Two-sided bounds on the three lowest singlet M = 0⁺ levels of charges −1, −1, +3/2 with masses 1, 1, ∞ in a plane

Particles 1, 2 and 3 have charges −1, −1, +3/2 and masses 1, 1, ∞, and move in a continuous plane, with 1/r potentials. The first two are identical, with spin ½. With ħ = 1,
H = p₁²/2 + p₂²/2 − 1.5/r₁ − 1.5/r₂ + 1/r₁₂,
where r₁ and r₂ are measured from particle 3.
The singlet M = 0⁺ sector has angular momentum 0, even parity under reflection and symmetry in the positions of 1 and 2. Its continuum starts at E∞ = −4.5, the 1s energy of the pair (1, 3). Enclose its lowest levels E₁ ≤ E₂ ≤ E₃, relative to the binding energies Bₖ = E∞ − Eₖ.

Bounds and the final ranges are rounded outwards (lower ends down, upper ends up). Gaps, shortfalls and percentages in the text come from the printed numbers, unless stated otherwise.

Dropping the repulsion. Removing the positive term 1/r₁₂ lowers every level and leaves the hydrogenic energies −1.125/(n₁ − ½)² − 1.125/(n₂ − ½)², of which those with both particles above 1s lie in the continuum. So E₁ ≥ −9.0000 (1s²), E₂ ≥ −5.0000 (1s2s), E₃ ≥ −4.6800 (1s3s) and E₄ ≥ −4.5919 (1s4s). These products are symmetrized. The radial functions begin 1s ∝ exp(−3r), 2s ∝ (1 − 2r) exp(−r), 3s ∝ (1 − 2.4r + 0.72r²) exp(−0.6r) and 4s ∝ (1 − (18/7)r + 1.10r² − 0.105r³) exp(−(3/7)r).

Bazley's projection. Part of the repulsion can be put back: summed over the lowest j of these states, Cauchy–Schwarz gives 1/r₁₂ ≥ Σ |m⟩(D⁻¹)ₘₙ⟨n| with Dₘₙ = ⟨m|r₁₂|n⟩. For 1s², 1s2s, 1s3s and 1s4s,
D ≈ [0.491, −0.128, −0.0537, −0.0315; −0.128, 2.35, −0.744, −0.321; −0.0537, −0.744, 6.34, −1.83; −0.0315, −0.321, −1.83, 12.3],
D⁻¹ ≈ [2.07, 0.126, 0.0365, 0.0140; 0.126, 0.454, 0.0605, 0.0212; 0.0365, 0.0605, 0.173, 0.0274; 0.0140, 0.0212, 0.0274, 0.0860],
whose diagonal keeps 59%, 70%, 74% and 71% of their mean repulsions 3.53, 0.648, 0.235 and 0.121. Adding such a matrix, unrounded, to the j energies and diagonalizing gives the bounds below. States left out keep their energies, and are named in brackets where they set a bound.
j | up to | E₁ ≥ | E₂ ≥ | E₃ ≥ | E₄ ≥
1 | 1s² | −6.9629 | −5.0000 (1s2s) | −4.6800 (1s3s) | −4.5919 (1s4s)
2 | 1s2s | −6.9389 | −4.6800 (1s3s) | −4.5919 (1s4s) | −4.5634
3 | 1s3s | −6.9341 | −4.5919 (1s4s) | −4.5873 | −4.5556 (1s5s)
4 | 1s4s | −6.9323 | −4.5873 | −4.5556 (1s5s) | −4.5372 (1s6s)
5 | 1s5s | −6.9315 | −4.5873 | −4.5372 (1s6s) | −4.5267 (1s7s)
6 | 1s6s | −6.9310 | −4.5873 | −4.5267 (1s7s) | −4.5260
7 | 1s7s | −6.9307 | −4.5873 | −4.5260 | −4.5200 (1s8s)
8 | 1s8s | −6.9305 | −4.5873 | −4.5260 | −4.5156 (1s9s)
9 | 1s9s | −6.9304 | −4.5873 | −4.5260 | −4.5125 (1s10s)

Temple and Lehmann. Take the bound on E₄ as ρ = −4.5125. No level lies between E₃ and ρ, so (H − E₃)(H + 4.5125) ≥ 0. Any ψ with ⟨H⟩ < −4.5125 and variance σ² then gives E₃ ≥ ⟨H⟩ − σ²/(−4.5125 − ⟨H⟩). Temple's bound uses the third Rayleigh–Ritz function, and Lehmann's the function that maximizes the right-hand side, among
ψ = P(Ω) exp(−3r₁ − 0.2r₂) + P(Ω − 2) exp(−3r₁ − 0.77r₂) + P(Ω − 2) exp(−3.5r₁ − 3.5r₂) + (1 ↔ 2),
where each P(n) is a polynomial of degree n in r₁, r₂, r₁₂ (absent for n < 0). In a plane 1/r isn't square-integrable, so ‖Hψ‖ is finite only if the poles cancel. P is therefore restricted so that each term has the logarithmic slopes −3 in r₁, −3 in r₂ and 1 in r₁₂ at every contact where it doesn't vanish. The first that qualifies is, to three digits,
(1 − 2.8r₂ + r₁₂ − 2.8r₂r₁₂) exp(−3r₁ − 0.2r₂) + (1 ↔ 2).
For φ = exp(−3r₁ − 0.2r₂), with θᵢ the angle at particle i,
Hφ/φ ≈ −4.52 − 1.4/r₂ + 1/r₁₂,
[H, r₁₂]φ/φ ≈ −1/r₁₂ + 3 cos θ₁ + 0.2 cos θ₂,
so a factor 1 + r₁₂ cancels φ's pole at r₁₂ = 0. The table gives the Ritz upper bound, that function's variance, the two lower bounds, and the gap from Lehmann to Ritz.
Ω | terms | Ritz | σ² | Temple | Lehmann | gap/B₃ | seconds
3 | 9 | −4.485 | 0.266 | – | – | – | 0.5
4 | 24 | −4.5225 | 0.00362 | −4.89 | −4.5271 | 0.20 | 0.7
5 | 53 | −4.52289 | 4.35e-4 | −4.565 | −4.5263 | 0.15 | 0.7
6 | 97 | −4.52291 | 8.78e-5 | −4.5314 | −4.5252 | 0.10 | 2
7 | 158 | −4.52291 | 4.21e-5 | −4.5270 | −4.5245 | 0.069 | 3
8 | 239 | −4.52291 | 2.02e-5 | −4.5249 | −4.52384 | 0.041 | 5
Up to Ω = 3 the Ritz value exceeds −4.5125, so no lower bound is given. At Ω = 4, by the unrounded values, Lehmann gives up about 0.0060 in ⟨H⟩ to cut σ² from 0.00362 to 4.27e-5. Interval arithmetic certifies −4.52384 ≤ E₃ ≤ −4.52291, and the upper bound gives the scale B₃ ≈ 0.02291.

Where the slack in E₃ is. By quadrature, each range of the larger distance holds these shares of the Ritz function's probability and variance:
max(r₁, r₂) | probability at Ω = 6 | σ² at Ω = 4 | σ² at Ω = 6
below 0.08 | < 0.1% | 2.5% | 10.7%
0.08 to 1 | 0.1% | 55.4% | 87.2%
1 to 20 | 73.2% | 36.6% | 2.0%
20 to 40 | 26.6% | 5.3% | 0.1%
above 40 | 0.1% | 0.2% | < 0.1%

Level 2. The lower bound on E₃, rounded down, now serves as ρ = −4.5239, with
ψ = P(Ω) exp(−3r₁ − 0.33r₂) + P(Ω − 2) exp(−4.5r₁ − 4.5r₂) + (1 ↔ 2). Its first term has Hφ/φ ≈ −4.55445 − 1.335/r₂ + 1/r₁₂.
Ω | terms | Ritz | σ² | Temple | Lehmann | gap/B₂ | seconds
2 | 2 | −4.115 | 3.19 | – | – | – | 0.1
3 | 9 | −4.523 | 0.00624 | – | – | – | 0.2
4 | 22 | −4.564 | 0.0753 | −6.5 | −4.578 | 0.20 | 0.3
5 | 44 | −4.5692 | 0.0126 | −4.85 | −4.5752 | 0.086 | 0.5
6 | 76 | −4.5699 | 0.00314 | −4.639 | −4.5736 | 0.053 | 0.9
7 | 119 | −4.5700 | 5.70e-4 | −4.583 | −4.5718 | 0.026 | 2
8 | 175 | −4.57009 | 1.066e-4 | −4.5724 | −4.57087 | 0.011 | 3
9 | 245 | −4.57009 | 4.89e-5 | −4.5712 | −4.57053 | 0.0063 | 5
Up to Ω = 3 the Ritz value exceeds −4.5239, so no lower bound is given. At Ω = 4, by the unrounded values, Lehmann gives up about 0.032 in ⟨H⟩ to cut σ² from 0.0753 to 3.95e-4. So −4.57053 ≤ E₂ ≤ −4.57009, and the upper bound gives the scale B₂ ≈ 0.07009.

Uncertified moments of three trial functions for E₂:
function | Ritz, Ω = 4 | Lehmann, Ω = 4 | Ritz, Ω = 9
⟨r₁⟩ = ⟨r₂⟩ | 3.214 | 7.356 | 2.967
⟨r₁₂⟩ | 6.107 | 14.38 | 5.612
⟨1/r₁₂⟩ | 0.2301 | 0.07807 | 0.2388

Level 1. The lower bound on E₂, rounded down, now serves as ρ = −4.58, with
ψ = P(Ω) exp(−3r₁ − 3r₂) + P(Ω − 2) exp(−11r₁ − 11r₂) + (1 ↔ 2). Its first term has Hφ/φ ≈ −9 + 1/r₁₂.
Ω | terms | Ritz | σ² | Temple | Lehmann | gap/B₁ | seconds
1 | 1 | −5.965 | 1.434 | −7.1 | −7.1 | 0.72 | 0.01
2 | 2 | −5.968 | 1.63 | −7.2 | −6.84 | 0.55 | 0.01
3 | 6 | −6.068 | 0.208 | −6.21 | −6.163 | 0.060 | 0.01
4 | 14 | −6.07054 | 0.0842 | −6.128 | −6.103 | 0.021 | 0.03
5 | 28 | −6.07164 | 0.00875 | −6.0776 | −6.0739 | 0.0014 | 0.06
7 | 77 | −6.071697 | 2.12e-4 | −6.07184 | −6.071778 | 5.2e-5 | 0.3
9 | 160 | −6.0716977 | 4.53e-5 | −6.071729 | −6.071717 | 1.2e-5 | 2
11 | 285 | −6.0716978 | 1.75e-5 | −6.071710 | −6.0717050 | 4.6e-6 | 6
So −6.0717050 ≤ E₁ ≤ −6.0716978, and the upper bound gives the scale B₁ ≈ 1.572.

Lehmann's bound on E₁ at Ω = 7, with other proved values of ρ, each rounded down, and its shortfall from the upper bound −6.0716978:
level that ρ bounds, and how | ρ | E₁ ≥ | shortfall/B₁
E₂, no repulsion | −5 | −6.071809 | 7.1e-5
E₂, Bazley, j = 9 | −4.59 | −6.071778 | 5.1e-5
E₂, as above | −4.58 | −6.071778 | 5.1e-5

Bazley's slack. At j = 9, with an eigenvector of about 0.998 1s² − 0.054 1s2s − 0.015 1s3s − 0.0067 1s4s + …, the bound E₁ ≥ −6.9304 falls short of the best upper bound by 0.55 B₁. By the unrounded bounds, adding the single state 2s² recovers 0.010% of the shortfall, 2p² 0.081% and 2s3s 0.0018%. These gains needn't add, and these states together recover 0.13%.

What follows. Far out, the outer particle feels −0.5/r, so B = 0.125/ν² defines an effective quantum number ν. The last 3 columns show how far each lower bound falls short of the best upper one, divided by that level's scale.
k | Bₖ | ν | no repulsion | Bazley | Lehmann
1 | 1.5716978 to 1.5717050 | 0.282 to 0.283 | 1.9 | 0.55 | 4.6e-6
2 | 0.07009 to 0.07053 | 1.331 to 1.336 | 6.1 | 0.25 | 0.0063
3 | 0.02291 to 0.02384 | 2.28 to 2.34 | 6.9 | 0.13 | 0.041